NH₂⁷⁺ as an unsymmetric line: a lower bound from the local energy of a Jastrow function, built term by term from a shortlist

Two electrons move around these fixed nuclei, with positions (x, y, z) in bohr:
  1: charge 7 at (0, 0, 0)
  2: charge 1 at (0, 0, 0.16)
  3: charge 1 at (0, 0, −0.224)
E is the ground-state energy. In atomic units, without the constant repulsion between the nuclei, H = −∇²/2 + V, where ∇ acts on the coordinates of both electrons, u is the distance between them, and V is 1/u plus the sum over electrons and nuclei of −(charge)/(distance). Write Δ for ∇².
A variational calculation with many Gaussians gives −62.466, a little above E (computed). The task is to prove a lower bound without a basis set.

Terms that are alike share a coefficient, and are written as sums:
  Σ is over all the nuclei
  Σ_A is over nucleus 1
  Σ_B is over nucleus 2
  Σ_C is over nucleus 3
  Σ_K is over the pair (1, 2), 0.16 apart
  Σ_L is over the pair (1, 3), 0.22 apart
  Σ_M is over the pair (2, 3), 0.38 apart
Inside a sum, a is an electron's distance from the first nucleus and b from the second. So |∇a| = 1 and Δa = 2/a, and c = ∇a·∇b is the cosine of the angle between the directions to the two nuclei. Also r² = x² + y² + z². A term for one electron stands for its sum over both.
Terms for both electrons depend on u and, inside a sum, on the electrons' distances a₁ and a₂ from the nucleus, on Hylleraas's coordinates s = a₁ + a₂ and t = a₁ − a₂, and on the scalar product h of their positions measured from it. In those terms p = a₁a₂, and c is instead h/p, the cosine of the angle between the electrons. Then
  |∇s|² = 2, |∇t|² = 2, |∇u|² = 2, |∇h|² = (s² + t²)/2, ∇s·∇t = 0, ∇s·∇u = s(1 − c)/u, ∇s·∇h = sc, ∇t·∇u = t(1 + c)/u, ∇t·∇h = −tc, ∇u·∇h = −u, Δs = 2s/p, Δt = −2t/p, Δu = 4/u, Δh = 0.

The local energy of φ = exp(−S) is
  W = Hφ/φ = V + ΔS/2 − |∇S|²/2.
For any state ψ, integration by parts gives ⟨ψ|H − W|ψ⟩ = ∫|∇ψ − ψ∇φ/φ|²/2 ≥ 0, so E ≥ inf W (Barta's inequality). Here S must be finite inside the region. It may have cusps, but no kink across a surface, which would add a delta function to W. W is concave in the coefficients of S, so optimizing them is a convex problem with one constraint for each configuration, and only a few constraints are active. Adding a multiple of f to S changes W at the rate Δf/2 − ∇S·∇f. It can raise the best bound by at most its coefficient times the sum of these rates, weighted by the active constraints' Lagrange multipliers. Limits are for ε → 0⁺. Where W diverges, the constraint is that its leading coefficient is not negative, and the rates are those of that coefficient. The rates use the printed coefficients. Multipliers and optimized values are only computed. The multipliers add up to 1, apart from those where W diverges, and negligible ones are left out. “Proved” means that W ≥ the bound was verified for all configurations by interval arithmetic on boxes, with 1/r as a coordinate far away, and with each pole bounded through its coefficient. In six dimensions that is costly, so only the last S is proved. To keep it affordable, the optimization holds the coefficient of each pole at a nucleus above 0.084, and that of 1/u above 0.15. The proved bound is rounded down, and the gaps and the final percentage come from the printed energies.

Start with S = α Σ_A(a) + β Σ_B(a) + γ Σ_C(a), a product of orbitals on all the nuclei. W's poles at the nuclei must not be negative, so α ≥ 7, β ≥ 1 and γ ≥ 1. But far away all the ∇a are parallel, so |∇S|² tends to at least 162, and the best bound is only −81. S needs each cusp only near its own nucleus.

The first new term comes from a scan of logarithms and reciprocals of sums over the nuclei, with constants sized from the charges and the variational calculation. Every candidate in turn is added, with all the coefficients roughly optimized, and one is picked by how much of the gap to the computed E it closes, with a penalty for its length. The other candidates shown are sampled afterwards, favouring those that gain, but leaving out any that beat it or nearly tie.

Round 1. About 130 candidates are tried for a term δf, including these:
  f = ln(5 Σ_A(exp(−6a)) + Σ_B(exp(−6a)) + Σ_C(exp(−6a))).
  f = ln(Σ_A(exp(−6a)) + Σ_B(exp(−6a)) + 0.5 Σ_C(exp(−6a))).
  f = ln(0.03 Σ_A(exp(−6a)) + Σ_B(exp(−6a)) + Σ_C(exp(−6a))).
With all the coefficients optimized again:
  f | best δ | bound
  ln(5 Σ_A(exp(−6a)) + Σ_B(exp(−6a)) + Σ_C(exp(−6a))) | −0.44 | −65.1
  ln(Σ_A(exp(−6a)) + Σ_B(exp(−6a)) + 0.5 Σ_C(exp(−6a))) | −0.27 | −65.5
  ln(0.03 Σ_A(exp(−6a)) + Σ_B(exp(−6a)) + Σ_C(exp(−6a))) | −0.24 | −68.6
Keep ln(5 Σ_A(exp(−6a)) + Σ_B(exp(−6a)) + Σ_C(exp(−6a))), so that S = α Σ_A(a) + β Σ_B(a) + γ Σ_C(a) + δ ln(5 Σ_A(exp(−6a)) + Σ_B(exp(−6a)) + Σ_C(exp(−6a))).
Refined further, the optimum has δ ≈ −0.433, γ ≈ 0.139, β ≈ 0.226 and α ≈ 4.78, and before rounding gives inf W ≈ −65.1 (computed), which leaves a gap of 2.6 to the computed E.
At the optimum, the active constraints are:
  (1) electron 1 at (−0.129, 0, 0.113), 0.14 from nucleus 2; electron 2 at (0.143, 0, −0.12), 0.18 from nucleus 3; u ≈ 0.36: multiplier 1
  (2) electron 1 at (ε, 0, 0), on nucleus 1; electron 2 at (1/ε, 0, −0.1/ε), far away: εW → α − 5.32δ − 7 (to three digits), multiplier 3.4

Later terms often gain nothing until others are there, so a larger search, which is not shown, first makes a shortlist. From about 320 simple terms, sized in the same way, it adds many to S, picking each to reduce the mean square of W's shortfall below a goal near the computed E. It then drops the least useful of them until 10 are left, and repeats the adding and dropping twice more.
The later rounds go back to the S of round 1, and only decide in what order to add these terms, and when to stop. Each optimizes roughly with every unused one, then fully with the three that look best, and keeps the best of those. Their pairs are tried too, and the best pair is kept instead if it does clearly better and none of the three gains much alone. Only then are the pairs shown, without near-ties. A few other terms are drawn at random for comparison. They are never kept, and are left out if they nearly tie with the best of the three, or beat it.

Round 2. The shortlist has 10 candidates for a term ηf, and these look best:
  f = u, Δf = 4/u.
  f = Σ(u/(0.3 + s)²), Δf = Σ(4/(u(0.3 + s)²) − 4s(1 − c)/(u(0.3 + s)³) − 4su/(p(0.3 + s)³) + 12u/(0.3 + s)⁴).
  f = Σ(u/(1 + s)²), Δf = Σ(4/(u(1 + s)²) − 4s(1 − c)/(u(1 + s)³) − 4su/(p(1 + s)³) + 12u/(1 + s)⁴).
Others, for comparison:
  f = Σ_B(1/((0.1 + a₁²)(0.1 + a₂²))).
  f = Σ_A(t⁴/(0.3 + s)⁴), Δf = Σ_A(24t²/(0.3 + s)⁴ − 8t⁴/(p(0.3 + s)⁴) − 8st⁴/(p(0.3 + s)⁵) + 40t⁴/(0.3 + s)⁶).
  f = Σ_B(h/(1 + s)), Δf = Σ_B(−2hs/(p(1 + s)²) − 2sc/(1 + s)² + 4h/(1 + s)³).
With all the coefficients optimized again:
  f | rates at (1), (2) | weighted sum | best η | bound
  u | −9.0, 0 | −9 | −0.10 | −64.40
  Σ(u/(0.3 + s)²) | −43, 0 | −43 | −0.018 | −64.36
  Σ(u/(1 + s)²) | −14, 0 | −14 | −0.073 | −64.34
  Σ_B(1/((0.1 + a₁²)(0.1 + a₂²))) | 210, 0 | 210 | 0.00070 | −64.98
  Σ_A(t⁴/(0.3 + s)⁴) | 0.015, 0 | 0.015 | no gain (meaning under about 1% of what is left to gain)
  Σ_B(h/(1 + s)) | 1.8, 0 | 1.8 | 0.092 | −64.94
Keep Σ(u/(1 + s)²), so that S = α Σ_A(a) + β Σ_B(a) + γ Σ_C(a) + δ ln(5 Σ_A(exp(−6a)) + Σ_B(exp(−6a)) + Σ_C(exp(−6a))) + η Σ(u/(1 + s)²).
Refined further, the optimum has η ≈ −0.0735, δ ≈ −0.469, γ ≈ 0.0806, β ≈ 0.15 and α ≈ 4.59, and before rounding gives inf W ≈ −64.34 (computed), which leaves a gap of 1.9.
At the optimum, the active constraints are:
  (1) electron 1 at (0.055, 0, −0.073), 0.091 from nucleus 1; electron 2 at (0.63, 0, −0.285), 0.63 from nucleus 3; u ≈ 0.61: multiplier 0.51
  (2) electron 1 at (0.06, 0, 0.07), 0.092 from nucleus 1; electron 2 at (0.73, 0, 0.19), 0.73 from nucleus 2; u ≈ 0.68: multiplier 0.34
  (3) electron 1 at (−0.08, 0, 0.1), 0.10 from nucleus 2; electron 2 at (0.09, 0, −0.12), 0.14 from nucleus 3; u ≈ 0.28: multiplier 0.15
  (4) electron 1 at (ε, 0, 0), on nucleus 1; electron 2 at (1/ε, 0, −0.1/ε), far away: εW → α − 5.32δ − 7 (to three digits), multiplier 1.9
  (5) electron 1 at (ε, 0, 0.16), on nucleus 2; electron 2 at (0.5/ε, 0, 0.9/ε), far away: εW → β − 1.99δ − 1 (to three digits), multiplier 1.6

Round 3. The shortlist has nine candidates for a term ζf, and these look best:
  f = Σ_K(ln(0.05 + ab)), Δf = Σ_K(2a/(b(0.05 + ab)) + 2b/(a(0.05 + ab)) + 2c/(0.05 + ab) − a²/(0.05 + ab)² − b²/(0.05 + ab)² − 2abc/(0.05 + ab)²).
  f = Σ_A(t²/(0.2 + u)²), Δf = Σ_A(4/(0.2 + u)² − 4t²/(p(0.2 + u)²) − 8t²(2 + c)/(u(0.2 + u)³) + 12t²/(0.2 + u)⁴).
  f = Σ_A(h/(1 + s)³), Δf = Σ_A(−6hs/(p(1 + s)⁴) − 6sc/(1 + s)⁴ + 24h/(1 + s)⁵).
Others, for comparison:
  f = ln(5 Σ_A(exp(−15a)) + Σ_B(exp(−15a)) + Σ_C(exp(−15a))).
  f = ln(0.7 Σ_A(exp(−8a)) + Σ_B(exp(−8a)) + Σ_C(exp(−8a))).
With all the coefficients optimized again:
  f | rates at (1), (2), (3), (4), (5) | weighted sum | best ζ | bound
  Σ_K(ln(0.05 + ab)) | −4.2, 0.22, 11, 3.2, 3.2 | 11 | 0.029 | −64.16
  Σ_A(t²/(0.2 + u)²) | −21, −19, 8.6, 0, 0 | −16 | −0.028 | −64.11
  Σ_A(h/(1 + s)³) | −1.0, −0.92, 1.2, 0, 0 | −0.64 | −0.49 | −64.10
  ln(5 Σ_A(exp(−15a)) + Σ_B(exp(−15a)) + Σ_C(exp(−15a))) | 52, 57, 19, −15, −10 | 4.3 | no gain
  ln(0.7 Σ_A(exp(−8a)) + Σ_B(exp(−8a)) + Σ_C(exp(−8a))) | 33.8, 19.8, −36.0, −4.89, −6.45 | −1.0 | no gain
Keep Σ_A(h/(1 + s)³), so that S = α Σ_A(a) + β Σ_B(a) + γ Σ_C(a) + δ ln(5 Σ_A(exp(−6a)) + Σ_B(exp(−6a)) + Σ_C(exp(−6a))) + η Σ(u/(1 + s)²) + ζ Σ_A(h/(1 + s)³).
Refined further, the optimum has ζ ≈ −0.478, η ≈ −0.145, δ ≈ −0.475, γ ≈ 0.0683, β ≈ 0.139 and α ≈ 4.56, and before rounding gives inf W ≈ −64.1 (computed), which leaves a gap of 1.6.
At the optimum, the active constraints are:
  (1) electron 1 at (0, 0, −0.09), 0.090 from nucleus 1; electron 2 at (0.3, 0, 4.1), 4.0 from nucleus 2; u ≈ 4.2: multiplier 0.5
  (2) electron 1 at (−0.015, 0.003, 0.086), 0.076 from nucleus 2; electron 2 at (2.05, 0, −9.65), 9.6 from nucleus 3; u ≈ 10: multiplier 0.38
  (3) electron 1 at (0.07, 0, −0.06), 0.092 from nucleus 1; electron 2 at (0.41, 0, −0.18), 0.41 from nucleus 3; u ≈ 0.36: multiplier 0.11
  (4) electron 1 at (0.06, 0, 0.1), 0.085 from nucleus 2; electron 2 at (0.07, 0, −0.12), 0.13 from nucleus 3; u ≈ 0.22: multiplier 0.01
  (5) electron 1 at (ε, 0, 0), on nucleus 1; electron 2 at (1/ε, 0, −0.1/ε), far away: εW → α − 5.32δ − 7 (to three digits), multiplier 2.7
  (6) electron 1 at (ε, 0, 0.16), on nucleus 2; electron 2 at (0.5/ε, 0, 0.9/ε), far away: εW → β − 1.99δ − 1 (to three digits), multiplier 1.3

Round 4. The shortlist has eight candidates for a term κf, and these look best:
  f = Σ_M(1/(0.005 + ab)), Δf = Σ_M(−2a/(b(0.005 + ab)²) − 2b/(a(0.005 + ab)²) − 2c/(0.005 + ab)² + 2a²/(0.005 + ab)³ + 2b²/(0.005 + ab)³ + 4abc/(0.005 + ab)³).
  f = Σ_K(ln(0.05 + ab)).
  f = u.
Others, for comparison:
  f = Σ(t²u/(0.2 + s)²), Δf = Σ(4t²(2 + c)/(u(0.2 + s)²) + 4u/(0.2 + s)² − 4t²u/(p(0.2 + s)²) + 4st²(c − 1)/(u(0.2 + s)³) − 4st²u/(p(0.2 + s)³) + 12t²u/(0.2 + s)⁴).
  f = Σ(t²/(0.3 + s)), Δf = Σ(4/(0.3 + s) − 4t²/(p(0.3 + s)) − 2st²/(p(0.3 + s)²) + 4t²/(0.3 + s)³).
  f = Σ(u²/(0.3 + s + u)²), Δf = Σ(12/(0.3 + s + u)² − 8s(1 − c)/(0.3 + s + u)³ − 24u/(0.3 + s + u)³ − 4su²/(p(0.3 + s + u)³) + 12su(1 − c)/(0.3 + s + u)⁴ + 24u²/(0.3 + s + u)⁴).
  f = Σ_A(t²/(0.2 + s)³), Δf = Σ_A(4/(0.2 + s)³ − 4t²/(p(0.2 + s)³) − 6st²/(p(0.2 + s)⁴) + 24t²/(0.2 + s)⁵).
With all the coefficients optimized again:
  f | rates at (1), (2), (3), (4), (5), (6) | weighted sum | best κ | bound
  Σ_M(1/(0.005 + ab)) | −1200, −3400, 48, −1200, 0, −15000 | −21000 | −0.00011 | −63.94
  Σ_K(ln(0.05 + ab)) | 11, 18, −8.3, 18, 3.2, 3.2 | 24 | 0.028 | −63.76
  u | −14, −14, 5.0, −1.7, 0, 0 | −12 | −0.11 | −64.01
  Σ(t²u/(0.2 + s)²) | −83, −120, 3.2, 0.019, −4.0, −4.0 | −100 | −0.014 | −63.83
  Σ(t²/(0.3 + s)) | −60, −81, −7.7, −8.5, −3.0, −3.0 | −74 | −0.019 | −63.81
  Σ(u²/(0.3 + s + u)²) | −2.0, −0.98, 5.9, −4.1, 0, 0 | −0.76 | −0.068 | −64.08
  Σ_A(t²/(0.2 + s)³) | −0.57, −0.15, −1.6, 21, 0, 0 | −0.31 | no gain
Keep Σ_K(ln(0.05 + ab)), so that S = α Σ_A(a) + β Σ_B(a) + γ Σ_C(a) + δ ln(5 Σ_A(exp(−6a)) + Σ_B(exp(−6a)) + Σ_C(exp(−6a))) + η Σ(u/(1 + s)²) + ζ Σ_A(h/(1 + s)³) + κ Σ_K(ln(0.05 + ab)).
Refined further, the optimum has κ ≈ 0.0284, ζ ≈ −0.97, η ≈ −0.191, δ ≈ −0.418, γ ≈ 0.107, β ≈ 0.161 and α ≈ 4.77, and before rounding gives inf W ≈ −63.76 (computed), which leaves a gap of 1.3.
At the optimum, the active constraints are:
  (1) electron 1 at (0.09, 0, −0.1), 0.13 from nucleus 1; electron 2 at (−0.37, 0, 0.54), 0.53 from nucleus 2; u ≈ 0.79: multiplier 0.47
  (2) electron 1 at (0.06, 0, 0.05), 0.078 from nucleus 1; electron 2 at (0.3, 0, 0.11), 0.30 from nucleus 2; u ≈ 0.25: multiplier 0.28
  (3) electron 1 at (0.04, 0, 0.08), 0.089 from nuclei 1 and 2; electron 2 at (0.13, 0, −0.14), 0.15 from nucleus 3; u ≈ 0.24: multiplier 0.14
  (4) electron 1 at (0.07, 0, −0.05), 0.086 from nucleus 1; electron 2 at (0.24, 0, −0.17), 0.25 from nucleus 3; u ≈ 0.21: multiplier 0.11
  (5) electron 1 at (ε, 0, 0), on nucleus 1; electron 2 at (0.8/ε, 0, 0.6/ε), far away: εW → α − 5.32δ + 3.2κ − 7 (to three digits), multiplier 1.9
  (6) electron 1 at (ε, 0, 0.16), on nucleus 2; electron 2 at (0.5/ε, 0, 0.9/ε), far away: εW → β − 1.99δ + 3.2κ − 1 (to three digits), multiplier 1.4

Round 5. The shortlist has seven candidates for a term νf, and these look best:
  f = u.
  f = Σ(h²/(0.2 + s)⁴), Δf = Σ((s² + t²)/(0.2 + s)⁴ − 8h²s/(p(0.2 + s)⁵) − 16hsc/(0.2 + s)⁵ + 40h²/(0.2 + s)⁶).
  f = Σ_A(t²/(0.2 + u)²).
Others, for comparison:
  f = Σ_B(h/(1 + s)³), Δf = Σ_B(−6hs/(p(1 + s)⁴) − 6sc/(1 + s)⁴ + 24h/(1 + s)⁵).
  f = Σ(u²/(0.2 + s + u)²), Δf = Σ(12/(0.2 + s + u)² − 8s(1 − c)/(0.2 + s + u)³ − 24u/(0.2 + s + u)³ − 4su²/(p(0.2 + s + u)³) + 12su(1 − c)/(0.2 + s + u)⁴ + 24u²/(0.2 + s + u)⁴).
With all the coefficients optimized again:
  f | rates at (1), (2), (3), (4), (5), (6) | weighted sum | best ν | bound
  u | −12, 7.4, −1.8, 9.8, 0, 0 | −2.7 | −0.11 | −63.67
  Σ(h²/(0.2 + s)⁴) | −1.2, −2.0, 0.73, −2.7, 0, 0 | −1.3 | −0.070 | −63.69
  Σ_A(t²/(0.2 + u)²) | 3.7, −35, 4.4, −36, 0, 0 | −11 | −0.015 | −63.66
  Σ_B(h/(1 + s)³) | 0.791, −0.816, −0.268, −0.904, 0, 0 | 0.0063 | no gain
  Σ(u²/(0.2 + s + u)²) | −6.9, 9.9, −5.4, 14, 0, 0 | 0.31 | no gain
Some pairs, as νf + τg:
  f | g | best ν, τ | bound
  u | Σ(h²/(0.2 + s)⁴) | −0.13, −0.12 | −63.53
  Σ_A(t²/(0.2 + u)²) | Σ(h²/(0.2 + s)⁴) | −0.013, −0.020 | −63.66
  Σ_A(t²/(0.2 + u)²) | u | −0.028, −0.21 | −63.51
Keep Σ_A(t²/(0.2 + u)²) and u, so that S = α Σ_A(a) + β Σ_B(a) + γ Σ_C(a) + δ ln(5 Σ_A(exp(−6a)) + Σ_B(exp(−6a)) + Σ_C(exp(−6a))) + η Σ(u/(1 + s)²) + ζ Σ_A(h/(1 + s)³) + κ Σ_K(ln(0.05 + ab)) + ν Σ_A(t²/(0.2 + u)²) + τu.
Refined further, the optimum has τ ≈ −0.215, ν ≈ −0.0276, κ ≈ 0.0428, ζ ≈ −1.36, η ≈ −0.102, δ ≈ −0.359, γ ≈ 0.201, β ≈ 0.233 and α ≈ 5.04, and before rounding gives inf W ≈ −63.51 (computed), which leaves a gap of 1.0.
At the optimum, the active constraints are:
  (1) electron 1 at (0.08, 0, 0.08), 0.11 from nuclei 1 and 2; electron 2 at (0.15, 0, −0.14), 0.17 from nucleus 3; u ≈ 0.23: multiplier 0.47
  (2) electron 1 at (0.15, 0, 0.07), 0.17 from nuclei 1 and 2; electron 2 at (−0.16, 0, −0.12), 0.19 from nucleus 3; u ≈ 0.36: multiplier 0.27
  (3) electron 1 at (0.15, 0, −0.1), 0.18 from nucleus 1; electron 2 at (0.49, 0, −0.23), 0.49 from nucleus 3; u ≈ 0.36: multiplier 0.26
  (4) electron 1 at (ε, 0, 0), on nucleus 1; electron 2 at (0.4/ε, 0, 0.9/ε), far away: εW → α − 5.32δ + 3.2κ − 7 (to three digits), multiplier 3
  (5) electron 1 at (ε, 0, 0.16), on nucleus 2; electron 2 at (0.5/ε, 0, 0.9/ε), far away: εW → β − 1.99δ + 3.2κ − 1 (to three digits), multiplier 0.77

Round 6. The shortlist has five candidates for a term ξf, and those that look best include these:
  f = Σ_L(b/(0.05 + a)), Δf = Σ_L(2/(b(0.05 + a)) − 2b/(a(0.05 + a)²) − 2c/(0.05 + a)² + 2b/(0.05 + a)³).
  f = z/(0.02 + r²), Δf = 8r²z/(0.02 + r²)³ − 10z/(0.02 + r²)².
Others, for comparison:
  f = ln(Σ_A(exp(−15a)) + 2 Σ_B(exp(−15a)) + Σ_C(exp(−15a))).
  f = Σ_C(ln(0.2 + a)), Δf = Σ_C(2/(a(0.2 + a)) − 1/(0.2 + a)²).
  f = ln(0.5 Σ_A(exp(−6a)) + Σ_B(exp(−6a)) + Σ_C(exp(−6a))).
One more from the shortlist is left out, because its weighted sum of rates is unreliable.
With all the coefficients optimized again:
  f | rates at (1), (2), (3), (4), (5) | weighted sum | best ξ | bound
  Σ_L(b/(0.05 + a)) | 27, 36, 29, −90, 0 | −240 | −0.0015 | −63.32
  z/(0.02 + r²) | −220, −17, 61, 0, 0 | −92 | −0.0014 | −63.43
  ln(Σ_A(exp(−15a)) + 2 Σ_B(exp(−15a)) + Σ_C(exp(−15a))) | −3.48, 66.9, 137, −12.3, −14.3 | 4.1 | no gain
  Σ_C(ln(0.2 + a)) | −1.8, −3.4, −4.5, 0, 0 | −2.9 | −0.011 | −63.49
  ln(0.5 Σ_A(exp(−6a)) + Σ_B(exp(−6a)) + Σ_C(exp(−6a))) | −12.4, 15.6, 41.7, −2.62, −4.65 | −2.2 | −0.0086 | −63.49
Keep Σ_L(b/(0.05 + a)), so that S = α Σ_A(a) + β Σ_B(a) + γ Σ_C(a) + δ ln(5 Σ_A(exp(−6a)) + Σ_B(exp(−6a)) + Σ_C(exp(−6a))) + η Σ(u/(1 + s)²) + ζ Σ_A(h/(1 + s)³) + κ Σ_K(ln(0.05 + ab)) + ν Σ_A(t²/(0.2 + u)²) + τu + ξ Σ_L(b/(0.05 + a)).
Refined further, the optimum has ξ ≈ −0.00141, τ ≈ −0.196, ν ≈ −0.0254, κ ≈ 0.0381, ζ ≈ −1.36, η ≈ −0.112, δ ≈ −0.34, γ ≈ 0.242, β ≈ 0.286 and α ≈ 5.06, and before rounding gives inf W ≈ −63.32 (computed), which leaves a gap of 0.85.
At the optimum, the active constraints are:
  (1) electron 1 at (0.098, 0, 0.023), 0.10 from nucleus 1; electron 2 at (0.171, 0, −0.153), 0.19 from nucleus 3; u ≈ 0.19: multiplier 0.47
  (2) electron 1 at (0.14, 0, 0.05), 0.15 from nucleus 1; electron 2 at (−0.17, 0, −0.11), 0.20 from nuclei 1 and 3; u ≈ 0.35: multiplier 0.31
  (3) electron 1 at (0.038, 0, 0.036), 0.052 from nucleus 1; electron 2 at (0.76/ε, 0, 0.66/ε), far away: multiplier 0.22
  (4) electron 1 at (ε, 0, −0.224), on nucleus 3; electron 2 at (0, 0, −1/ε), far away: εW → γ − 2.5δ + 3.65ξ − 1 (to three digits), multiplier 1.3
  (5) electron 1 at (ε, 0, 0.16), on nucleus 2; electron 2 at (0, 0, 1/ε), far away: εW → β − 1.99δ + 3.2κ − 1 (to three digits), multiplier 0.29

Round 7. The shortlist has four candidates for a term θf, and these look best:
  f = z/(0.02 + r²).
  f = Σ_M(1/(0.005 + ab)).
  f = Σ(u/(0.3 + s)²).
Others, for comparison:
  f = Σ_A(1/(0.005 + a²)), Δf = Σ_A(8a²/(0.005 + a²)³ − 6/(0.005 + a²)²).
  f = Σ_K(ln(0.05 + (a − b)²)), Δf = Σ_K(4(a − b)/(a(0.05 + (a − b)²)) − 4(a − b)/(b(0.05 + (a − b)²)) + 4(1 − c)/(0.05 + (a − b)²) + 8(a − b)²(c − 1)/(0.05 + (a − b)²)²).
  f = Σ(t²/((0.2 + s)²(0.2 + u))).
With all the coefficients optimized again:
  f | rates at (1), (2), (3), (4), (5) | weighted sum | best θ | bound
  z/(0.02 + r²) | −69, −29, −470, 0, 0 | −140 | −0.0014 | −63.19
  Σ_M(1/(0.005 + ab)) | 810, 930, −690, −15000, −15000 | −23000 | −0.0000049 | −63.23
  Σ(u/(0.3 + s)²) | 38, −40, 0, 0, 0 | 5.5 | 0.014 | −63.27
  Σ_A(1/(0.005 + a²)) | 6200, 4900, −14000, 0, 0 | 1400 | 0.000037 | −63.29
  Σ_K(ln(0.05 + (a − b)²)) | 16, 18, 37, 0, −4.2 | 20 | 0.0081 | −63.24
  Σ(t²/((0.2 + s)²(0.2 + u))) | 3.2, 23, 0, 0, 0 | 8.6 | no gain
Keep z/(0.02 + r²), so that S = α Σ_A(a) + β Σ_B(a) + γ Σ_C(a) + δ ln(5 Σ_A(exp(−6a)) + Σ_B(exp(−6a)) + Σ_C(exp(−6a))) + η Σ(u/(1 + s)²) + ζ Σ_A(h/(1 + s)³) + κ Σ_K(ln(0.05 + ab)) + ν Σ_A(t²/(0.2 + u)²) + τu + ξ Σ_L(b/(0.05 + a)) + θz/(0.02 + r²).
Refined further, the optimum has θ ≈ −0.00145, ξ ≈ −0.00246, τ ≈ −0.25, ν ≈ −0.0336, κ ≈ 0.0607, ζ ≈ −1.36, η ≈ −0.0808, δ ≈ −0.312, γ ≈ 0.315, β ≈ 0.269 and α ≈ 5.09, and before rounding gives inf W ≈ −63.2 (computed), which leaves a gap of 0.73.

Round 8. The shortlist has three candidates for a term ωf:
  f = Σ(u/(0.3 + s)²).
  f = Σ_M(1/(0.005 + ab)).
  f = Σ(h²/(0.2 + s)⁴).
With all the coefficients optimized again:
  f | best ω | bound
  Σ(u/(0.3 + s)²) | 0.0094 | −63.16
  Σ_M(1/(0.005 + ab)) | −0.0000040 | −63.13
  Σ(h²/(0.2 + s)⁴) | −0.083 | −63.17
Some pairs, as ωf + σg:
  f | g | best ω, σ | bound
  Σ_M(1/(0.005 + ab)) | Σ(h²/(0.2 + s)⁴) | −0.0000041, −0.049 | −63.10
  Σ(u/(0.3 + s)²) | Σ(h²/(0.2 + s)⁴) | 0.014, −0.11 | −63.12
  Σ_M(1/(0.005 + ab)) | Σ(u/(0.3 + s)²) | −0.0000052, 0.016 | −63.06
Keep Σ_M(1/(0.005 + ab)) and Σ(u/(0.3 + s)²), so that S = α Σ_A(a) + β Σ_B(a) + γ Σ_C(a) + δ ln(5 Σ_A(exp(−6a)) + Σ_B(exp(−6a)) + Σ_C(exp(−6a))) + η Σ(u/(1 + s)²) + ζ Σ_A(h/(1 + s)³) + κ Σ_K(ln(0.05 + ab)) + ν Σ_A(t²/(0.2 + u)²) + τu + ξ Σ_L(b/(0.05 + a)) + θz/(0.02 + r²) + ω Σ_M(1/(0.005 + ab)) + σ Σ(u/(0.3 + s)²).
Refined further, the optimum has σ ≈ 0.0161, ω ≈ −0.0000053, θ ≈ −0.00113, ξ ≈ −0.00119, τ ≈ −0.115, ν ≈ −0.028, κ ≈ 0.0401, ζ ≈ −1.22, η ≈ −0.219, δ ≈ −0.32, γ ≈ 0.259, β ≈ 0.257 and α ≈ 5.15, and before rounding gives inf W ≈ −63.06 (computed), which leaves a gap of 0.59.
At the optimum, the active constraints with the largest multipliers, apart from those where W diverges, are:
  (1) electron 1 at (0.114, 0, −0.09), 0.15 from nucleus 1; electron 2 at (0.002, 0, 0.344), 0.18 from nucleus 2; u ≈ 0.45: multiplier 0.31
  (2) electron 1 at (0.098, 0, −0.002), 0.098 from nucleus 1; electron 2 at (0.146, 0, −0.171), 0.16 from nucleus 3; u ≈ 0.18: multiplier 0.3
  (3) electron 1 at (−0.026, 0, 0.082), 0.082 from nucleus 2; electron 2 at (0.064, 0, −0.071), 0.096 from nucleus 1; u ≈ 0.18: multiplier 0.14
  (4) electron 1 at (0, 0, 0.26), 0.10 from nucleus 2; electron 2 at (0, 0, 0.85), 0.69 from nucleus 2; u ≈ 0.59: multiplier 0.11

Round 9. The shortlist has one candidate for a term λf:
  f = Σ(h²/(0.2 + s)⁴).
Others, for comparison:
  f = Σ_L(ln(0.005 + (a − b)²)), Δf = Σ_L(4(a − b)/(a(0.005 + (a − b)²)) − 4(a − b)/(b(0.005 + (a − b)²)) + 4(1 − c)/(0.005 + (a − b)²) + 8(a − b)²(c − 1)/(0.005 + (a − b)²)²).
  f = Σ_B(u²/(0.2 + s + u)²), Δf = Σ_B(12/(0.2 + s + u)² − 8s(1 − c)/(0.2 + s + u)³ − 24u/(0.2 + s + u)³ − 4su²/(p(0.2 + s + u)³) + 12su(1 − c)/(0.2 + s + u)⁴ + 24u²/(0.2 + s + u)⁴).
With all the coefficients optimized again:
  f | best λ | bound
  Σ(h²/(0.2 + s)⁴) | −0.11 | −63.00
  Σ_L(ln(0.005 + (a − b)²)) | no gain
  Σ_B(u²/(0.2 + s + u)²) | no gain
Keep Σ(h²/(0.2 + s)⁴), so that S = α Σ_A(a) + β Σ_B(a) + γ Σ_C(a) + δ ln(5 Σ_A(exp(−6a)) + Σ_B(exp(−6a)) + Σ_C(exp(−6a))) + η Σ(u/(1 + s)²) + ζ Σ_A(h/(1 + s)³) + κ Σ_K(ln(0.05 + ab)) + ν Σ_A(t²/(0.2 + u)²) + τu + ξ Σ_L(b/(0.05 + a)) + θz/(0.02 + r²) + ω Σ_M(1/(0.005 + ab)) + σ Σ(u/(0.3 + s)²) + λ Σ(h²/(0.2 + s)⁴).
Refined further, the optimum has λ ≈ −0.112, σ ≈ 0.0177, ω ≈ −0.00000544, θ ≈ −0.00109, ξ ≈ −0.00111, τ ≈ −0.141, ν ≈ −0.0229, κ ≈ 0.0405, ζ ≈ −1.61, η ≈ −0.243, δ ≈ −0.316, γ ≈ 0.263, β ≈ 0.263 and α ≈ 5.18, and before rounding gives inf W ≈ −63 (computed), which leaves a gap of 0.53.

With the coefficients rounded one at a time, optimizing the rest again, and with room left for the interval arithmetic,
  S = 5.16 Σ_A(a) + 0.264 Σ_B(a) + 0.26 Σ_C(a) − 0.32 ln(5 Σ_A(exp(−6a)) + Σ_B(exp(−6a)) + Σ_C(exp(−6a))) − 0.24 Σ(u/(1 + s)²) − 1.6 Σ_A(h/(1 + s)³) + 0.04 Σ_K(ln(0.05 + ab)) − 0.024 Σ_A(t²/(0.2 + u)²) − 0.14u − 0.0012 Σ_L(b/(0.05 + a)) − 0.001z/(0.02 + r²) − 0.000006 Σ_M(1/(0.005 + ab)) + 0.017 Σ(u/(0.3 + s)²) − 0.1 Σ(h²/(0.2 + s)⁴)
is proved to give E ≥ −63.06. Without the electrons' repulsion the energy would be −67.05 (computed), so the bound recovers about 87% of what the repulsion adds.